The quadrupole polarizability of a confined Coulomb centre, in three dimensions

One particle moves in the 3D continuum with H = −½∇² + V and V = 1/(1 − r)² − 2/(r(1 − r)) for r < 1, with a hard wall at r = 1. The positive function ψ = (1 − r)² solves Hψ = Eψ with E = 0, and so is the ground state. For W = r² P₂(cos θ), bound α = 2⟨Wψ|(H − E)⁻¹|Wψ⟩/⟨ψ|ψ⟩ from both sides, using only averages in ψ. Bounds are rounded outwards. Widths are taken from the printed bounds; other table entries, intermediate steps and diagnostics use unrounded values.

As an exception, percentages come from the printed numbers.

The density ψ² has ⟨r²⟩ = 1/6, ⟨r³⟩ = 1/12, ⟨r⁴⟩ = 1/22, ⟨r⁵⟩ = 7/264 and ⟨r⁶⟩ = 7/429. With u = rψ′/ψ, ⟨u²r²⟩ = 5/3, ⟨u²r³⟩ = 7/6 and ⟨u²r⁴⟩ = 28/33, and by parts ⟨2urᵏ⟩ = −(k + 3)⟨rᵏ⟩. The angular factor Y = P₂(cos θ) has mean square 1/5, and −r²∇²Y = 6Y.

For a trial response Fψ, the energy above E is ½⟨|∇F|²⟩, so Hylleraas's principle reads α ≥ ⟨4FW − |∇F|²⟩. With F = f(r)Y this is (1/5)⟨4fr² − f′² − 6f²/r²⟩. The best multiple of r² gives Kirkwood's α ≥ (1/5)×(1/11)²/(5/3) = 3/3025 ≈ 0.0009917. Adding r³ gives the matrix [5/3, 1; 1, 15/22] and source v = (1/11, 7/132), so f = 13r²/198 − r³/54 and α ≥ (1/5)×(391/78408) = 391/392040 ≈ 0.00099734.

From above, take any flow J that carries the induced charge, −∇·(ψ²J) = 2ψ²W. Then ⟨4FW − |∇F|²⟩ = ⟨|J|² − |J − ∇F|²⟩, so α ≤ ⟨|J|²⟩ (Thomson's principle), with no need for a gap. For J = aY r̂ + br∇Y, any a(r) fixes 6b = 2r³ + ra′ + (2 + 2u)a, and α ≤ (1/5)⟨a² + 6b²⟩. A purely angular flow gives α ≤ (2/15)⟨r⁶⟩ = 14/6435 ≈ 0.002176. For a = cr, the bound is (1/30)[28/429 − 2×(4/11)c + Bc²], with B = 4×(5/3) − 15×(1/6) = 25/6. At c = 24/275 it is α ≤ 1978/1769625 ≈ 0.001118. Two terms have B = [25/6, 8/3; 8/3, 61/33] and the source 4v, so a = 232r/1287 − 17r²/117 and α ≤ 1297/1274130 ≈ 0.0010180.

With n terms on each side (powers 2, 3, 4, 5, … in f, and one lower in a):
n | ms | α ≥ | α ≤ | width/α
1 | 0.5 | 0.00099 | 0.00112 | 13%
2 | 0.6 | 0.000997 | 0.001018 | 2.1%
3 | 1 | 58/57915 | 58/57915 | 0

The bounds meet, so J = ∇F and α is exact. Kirkwood's value, 3/3025, is 0.97% too low. Read backwards with the last row, Unsöld's α ≤ 2⟨W²⟩/Δ limits the gap Δ from E to this channel's spectrum to at most 18.16.